Delsarte–Yudin and Cohn–Woo three-point bounds for 34 particles on the sphere S³ with the long-range repulsion −r^(3/2)

N = 34 classical particles lie on the unit sphere in ℝ⁴, and r is the chord between two. The energy E sums −r^(3/2) over all 561 pairs, and E₀ is its minimum.

Bounds are rounded outwards (lower ones down, upper ones up). The percentages that pairs and triples leave or close come from the printed bounds.

With t = x·y = 1 − r²/2, a pair has f(t) = −(2 − 2t)^(3/4). The zonal polynomials of S³ are P₁ = t, P₂ = (4t² − 1)/3, P₃ = 2t³ − t, P₄ = (16t⁴ − 12t² + 1)/5, P₅ = (16t⁵ − 16t³ + 3t)/3, P₆ = (64t⁶ − 80t⁴ + 24t² − 1)/7, … By the addition theorem, each structure factor S_k = 1 + (1/17) Σ_pairs P_k(t) is a sum of squares. For h = Σ c_k P_k,
E = 578 c₀ − 17 h(1) + Σ_pairs (f − h) + 17 Σ_(k≥1) c_k S_k,
so E₀ ≥ 578 c₀ − 17 h(1) if h ≤ f and c₁, c₂, … ≥ 0.

Where should h touch f? The uniform moments are ⟨t^j⟩ = 0, 1/4, 0, 1/8, 0, 5/64, 0, … If S₁ to S_m vanished, a particle's 33 partners would have Σ t^j = 34⟨t^j⟩ − 1 = −1, 15/2, −1, 13/4, −1, 53/32, −1, … up to j = m. Rule m, the Gauss or Radau quadrature for these sums, puts w partners at each root t of a polynomial. As f's derivatives are nonnegative, its Hermite interpolant there is an h ≤ f. Each has c_k ≥ 0, and proves E₀ ≥ 17 Σ w f. The last column is the rule's own 1 + Σ w P_(m+1)(t), which no real configuration can make negative. All entries are calculated from the unrounded t and w.
m | polynomial | t (w) | f(t) | lower bound | S_(m+1)
1 | 33t + 1 | −1/33 (33) | −1.720 | −964.9 | −10
2 | (t + 1)(64t − 13) | −1 (6.4), 0.203 (26.6) | −2.828, −1.418 | −949.22 | −10
3 | 58t² + 6t − 13 | −0.528 (15.76), 0.425 (17.24) | −2.311, −1.111 | −944.88 | −4.7
4 | (t + 1)(78t² − 14t − 13) | −1 (2.15), −0.328 (17.36), 0.508 (13.49) | −2.828, −2.081, −0.9884 | −944.148 | −4.1
5 | 20t³ + 6t² − 8t − 1 | −0.746 (6.97), −0.119 (15.37), 0.565 (10.66) | −2.555, −1.829, −0.9010 | −943.9074 | −0.97
6 | (t + 1)(112t³ + 18t² − 42t − 3) | −1 (0.62), −0.664 (7.84), −0.070 (14.37), 0.574 (10.17) | −2.828, −2.464, −1.770, −0.8869 | −943.8868 | 2.3
At m = 7, 32t⁴ + 80t³ + 6t² − 30t − 3 has a root outside (−1, 1). Rule 6 has S₈ = 5.0, S₉ = −1.6, S₁₀ = −0.21, S₁₁ = 0.95, S₁₂ = 1.4. Imposing S_k ≥ 0 up to k = 22 gives −943.8822.

For an explicit h of degree 5, round the nodes to −0.75, −0.75, −0.1, −0.1, 0.55, 0.55 (doubled where h is tangent). Calculated unrounded and shown to 7 decimals, f's divided differences are
order 0: −2.5588866, −2.5588866, −1.8064128, −1.8064128, −0.9240211, −0.9240211
order 1: 1.0966657, 1.1576519, 1.2316451, 1.3575258, 1.5400351
order 2: 0.0938249, 0.1138357, 0.1936625, 0.2807837
order 3: 0.0307858, 0.0614052, 0.1340325
order 4: 0.0235534, 0.0558671
order 5: 0.0248567
h = −2.5588866 + 1.0966657(t + 0.75) + 0.0938249(t + 0.75)² + 0.0307858(t + 0.75)²(t + 0.1) + 0.0235534(t + 0.75)²(t + 0.1)² + 0.0248567(t + 0.75)²(t + 0.1)²(t − 0.55)
= −1.6818235 + 1.2607378t + 0.1548737t² + 0.069273t³ + 0.0521386t⁴ + 0.0248567t⁵
= −1.6365877 + 1.303142 P₁ + 0.1454833 P₂ + 0.0470649 P₃ + 0.0162933 P₄ + 0.0046606 P₅.
Here f − h = (t + 0.75)²(t + 0.1)²(t − 0.55)² f⁽⁶⁾(ξ)/720 ≥ 0, h(1) = −0.1199436 and E₀ ≥ −943.909.

Could real particles follow rule 6? Call its shells A, B, C, D. The polynomials ℓ_a = Σ ℓ_ak P_k that are 1 on shell a and 0 on the others are −0.0273 − 0.2545 P₁ − 0.2455 P₂ − 1.0182 P₃, 0.3392 − 0.1783 P₁ + 1.5074 P₂ + 2.0249 P₃, 0.3055 − 0.5876 P₁ − 2.2981 P₂ − 1.4049 P₃, 0.3825 + 1.0205 P₁ + 1.0361 P₂ + 0.3982 P₃. Sums of their products would be uniform averages, so a pair in shell c, at t, would carry 34 Σ ℓ_ak ℓ_bk P_k(t)/n_k − ℓ_a(1)δ_bc − ℓ_b(1)δ_ac triangles with the other sides a and b, where n_k = 1, 4, 9, 16 counts harmonics. The table uses the unrounded t and ℓ, and takes each triangle on one of its sides.
ab on c | Gram determinant | count
AA on A | −4 | 0.59
AB on A | −2.77 | −1.41
AC on A | −1.145 | 1.522
AD on A | −0.182 | −1.083
BB on A | −1.766 | 3.513
BC on A | −0.54 | −4.408
BD on A | −0.008 | 10.145
CC on A | −0.02 | 15.995
CD on A | −0.254 | 1.264
DD on A | −1.318 | −0.157
BB on B | −0.911 | −0.785
BC on B | 0.05 | 3.106
BD on B | 0.294 | 4.242
CC on B | 0.542 | 6.643
CD on B | 0.278 | 4.971
DD on B | −0.538 | 0.156
CC on C | 0.985 | 4.711
CD on C | 0.666 | 4.351
DD on C | 0.29 | 3.052
DD on D | 0.39 | 4.745
The count is negative for AB on A, AD on A, BC on A, DD on A and BB on B. The count is positive, although a negative determinant forbids the triangle, for AA on A, AC on A, BB on A, BD on A, CC on A, CD on A and DD on B.

For three distinct particles x, y, z let u = x·y, v = x·z, p = y·z − uv and q = (1 − u²)(1 − v²). The zonal polynomials of the azimuths about x become Q₀ = 1, Q₁ = p, Q₂ = (3p² − q)/2, Q₃ = (5p³ − 3pq)/2, Q₄ = (35p⁴ − 30p²q + 3q²)/8, Q₅ = (63p⁵ − 70p³q + 15pq²)/8, … Averaged over triples, M_k[i, j] = 32⟨u^i v^j Q_k⟩ + ⟨u^(i+j) (1 − u²)^k⟩ is positive semidefinite, by the same addition theorem, and the Gram determinant requires q ≥ p². A semidefinite program adds this up to total degree D, and interval arithmetic verifies its bound.
D | moments | nearest shells t (w) with w > 0.06, uncertified | lower bound | seconds
12 | 101 | …, −0.89 (0.8), −0.7 (5.8), −0.3 (5.7), −0.004 (10.6), 0.58 (9.9) | −943.8820 | 3.0
14 | 146 | …, −0.28 (5.5), −0.03 (9.4), 0.15 (1.3), 0.57 (7.7), 0.61 (2.2) | −943.8799 | 4.1
16 | 203 | …, −0.2 (7.1), 0.04 (7.7), 0.45 (0.5), 0.58 (8.9), 0.64 (0.5) | −943.87776 | 9.9

The best of 1000 numerical descents has, numerically, 8 kinds of site, with t from −0.916 to 0.628. Its verified energy gives −943.87776 ≤ E₀ ≤ −943.86910. Random positions average −917.29, so the correlation energy (the amount that the upper bound saves) is 26.58. Pairs alone leave 0.049% of the correlation energy. Triples close 1.5% of that at D = 12, 17.6% at D = 14 and 33.9% at D = 16, leaving 0.033%.

At D = 16 the gain over pairs (uncertified) falls to 20% without M₁, 47% without M₂ and 43% without M₃. It stays above 95% without any one of q ≥ p², M₀, M₄ and M₅. These tests don't cover the other constraints. S₁ to S₁₀ are 0, 0, 0, 0, 0, 0.017, 3.1, 2.5, 0.48, 0 in the relaxed optimum (where 0 means under 10⁻⁴) and 0, 1.7×10⁻⁵, 3.7×10⁻⁵, 0.00084, 0.012, 0.035, 3.5, 1.8, 0.17, 1.2 in the trial. On the trial, the certificate's slack comes from penalized triangles (41%), the S_k (18%), M₂ (11%), M₃ (11%), M₄ (7%) and smaller terms (12%). No pair's slack can exceed the gap, so interval bounds on it show that a ground state has every r ≥ 0.26.